Barta bounds for the even (1,1) level of charges 3 and 1 in a plane at R = 1.2

An electron in ℝ² has H = −½Δ − 3/r_A − 1/r_B in atomic units, with A and B fixed 1.2 apart. With ξ = (r_A+r_B)/1.2 and η = (r_B−r_A)/1.2, the even (1,1) state is f(ξ)g(η), where f has one node and g has one node. We enclose its energy E without any integral.

Bounds are rounded outwards (lower ones down, upper ones up). Gaps come from the printed bounds.

For E = −(25/18)p², 2r_Ar_B(H−E) acts on fg as the sum of
X = −(ξ²−1)∂² − ξ∂ + p²(ξ²−1) − 4.8ξ and Y = −(1−η²)∂² + η∂ + p²(1−η²) − 2.4η.
X's second eigenvalue α and Y's second β grow with p and cancel at this level, so α + β ≥ 0 at some p proves E ≥ −(25/18)p². Barta's inequality, applied between the nodes, keeps them within the ranges of Xf/f and Yg/g for trial functions with the right numbers of nodes. These ratios have poles unless Xf and Yg vanish at the nodes.

From below, take p = 0.992, t = (ξ−1)/(ξ+1) in [0,1), and f = (ξ+1)^(1.92) e^(−0.992ξ)h(t). Then Xf/f has the term (1.984×2.42 − 4.8)ξ ≥ 0.00128, and the rest is −4.7693 − 2.7264t − [t(1−t)²h″ + (0.5 − 2.128t − 2.34t²)h′]/h. Put h = (t−0.199)exp(∫v dt) with v ≈ 0.0632, which makes Xf vanish at 0.199. That makes the rest
−2.2883 − 0.0283t + 0.0295t² − 0.0040t³,
whose turning and end values are −2.2883 at t = 0, −2.2956 at 0.54 and −2.2911 at 1. Adding the ξ term's 0.00128, α ≥ −2.295.
Put g = (η−0.75)exp(∫v dη) with v = ℓ + (η−0.75)(0.12), where ℓ ≈ 0.8571 has the least degree that makes Yg vanish at 0.75. Then Yg/g = 0.9841 − 2.4η − 0.9841η² − (1−η²)(0.7085 + 0.1841η + 0.0144η²) + η(0.7671 + 0.12η) − (−2.0457 − 1.7143η − 0.24η²), the last bracket coming from differentiating the factor (η−0.75). That is
2.3213 − 0.1027η + 0.0700η² + 0.1841η³ + 0.0144η⁴,
whose turning and end values are 2.3243 at η = −1, 2.3702 at −0.60, 2.3018 at 0.32 and 2.4871 at 1. So β ≥ 2.301, α + β ≥ 0.006, and E ≥ −(25/18)(0.992)² ≥ −1.367. Here and below, coefficients are shown rounded, but each step and value uses the exact ones.

From above, take p = 0.982, and f = (ξ+1)^(1.943) e^(−0.982ξ)h(t). Then Xf/f has the term (1.964×2.443 − 4.8)ξ ≤ −0.001948, and the rest is −4.7876 − 2.8037t − [t(1−t)²h″ + (0.5 − 2.042t − 2.386t²)h′]/h. Put h = (t−0.2048)exp(∫v dt) with v ≈ 0.0706, which makes Xf vanish at 0.2048. That makes the rest
−2.3814 − 0.0253t + 0.0372t² − 0.0050t³,
whose turning and end values are −2.3814 at t = 0, −2.3859 at 0.37 and −2.3745 at 1. Adding the ξ term's −0.001948, α ≤ −2.376.
Put g = (η−0.744)exp(∫v dη) with v = ℓ + (η−0.744)(0.104), where ℓ ≈ 0.8332 has the least degree that makes Yg vanish at 0.744. Then Yg/g = 0.9643 − 2.4η − 0.9643η² − (1−η²)(0.6753 + 0.1572η + 0.0108η²) + η(0.7558 + 0.104η) − (−2.0318 − 1.6664η − 0.208η²)
= 2.3209 − 0.1349η + 0.0122η² + 0.1572η³ + 0.0108η⁴,
whose turning and end values are 2.3216 at η = −1, 2.3738 at −0.58, 2.2767 at 0.50 and 2.3661 at 1. So β ≤ 2.374, α + β ≤ −0.002, and E ≤ −(25/18)(0.982)² ≤ −1.339.

At p = 0.992, α's floor −2.295 becomes −2.83 with the node 0.199 at 0.189 and −2.47 with the node 0.199 at 0.209. At p = 0.992, β's floor 2.301 becomes 1.65 with the node 0.75 at 0.7, 2.06 with the node 0.75 at 0.8 and 2.11 without the coefficient 0.12. Without (ξ+1)^(1.92), Xf/f would fall like −3.808ξ and give no bound.

Tuning p, the nodes and the polynomials in the two exponents, of the listed degrees in t and η, gives these bounds on E. It starts from a fit to the finite-difference results below. The slack is how far the floors lie under α and β at the true p.
degrees | lower | upper | gap/(−E) | slack under α, β | time
1, 1 | −1.400 | −1.313 | 6.4% | 0.002, 0.2 | 60 ms
1, 2 | −1.361 | −1.341 | 1.5% | 0.002, 0.04 | 60 ms
2, 3 | −1.3514 | −1.3492 | 0.16% | 9×10⁻⁵, 0.003 | 50 ms
2, 4 | −1.350585 | −1.350505 | 0.0059% | 9×10⁻⁵, 0.0001 | 50 ms
3, 5 | −1.350542 | −1.350513 | 0.0021% | <10⁻⁶, 6×10⁻⁵ | 60 ms
4, 7 | −1.35052664 | −1.35052613 | 3.8×10⁻⁵% | <10⁻⁶, <10⁻⁶ | 80 ms

Finite differences, uncertified, give E ≈ −1.35053 and α = −β ≈ −2.348, with f vanishing at t ≈ 0.203 and g vanishing at η ≈ 0.744.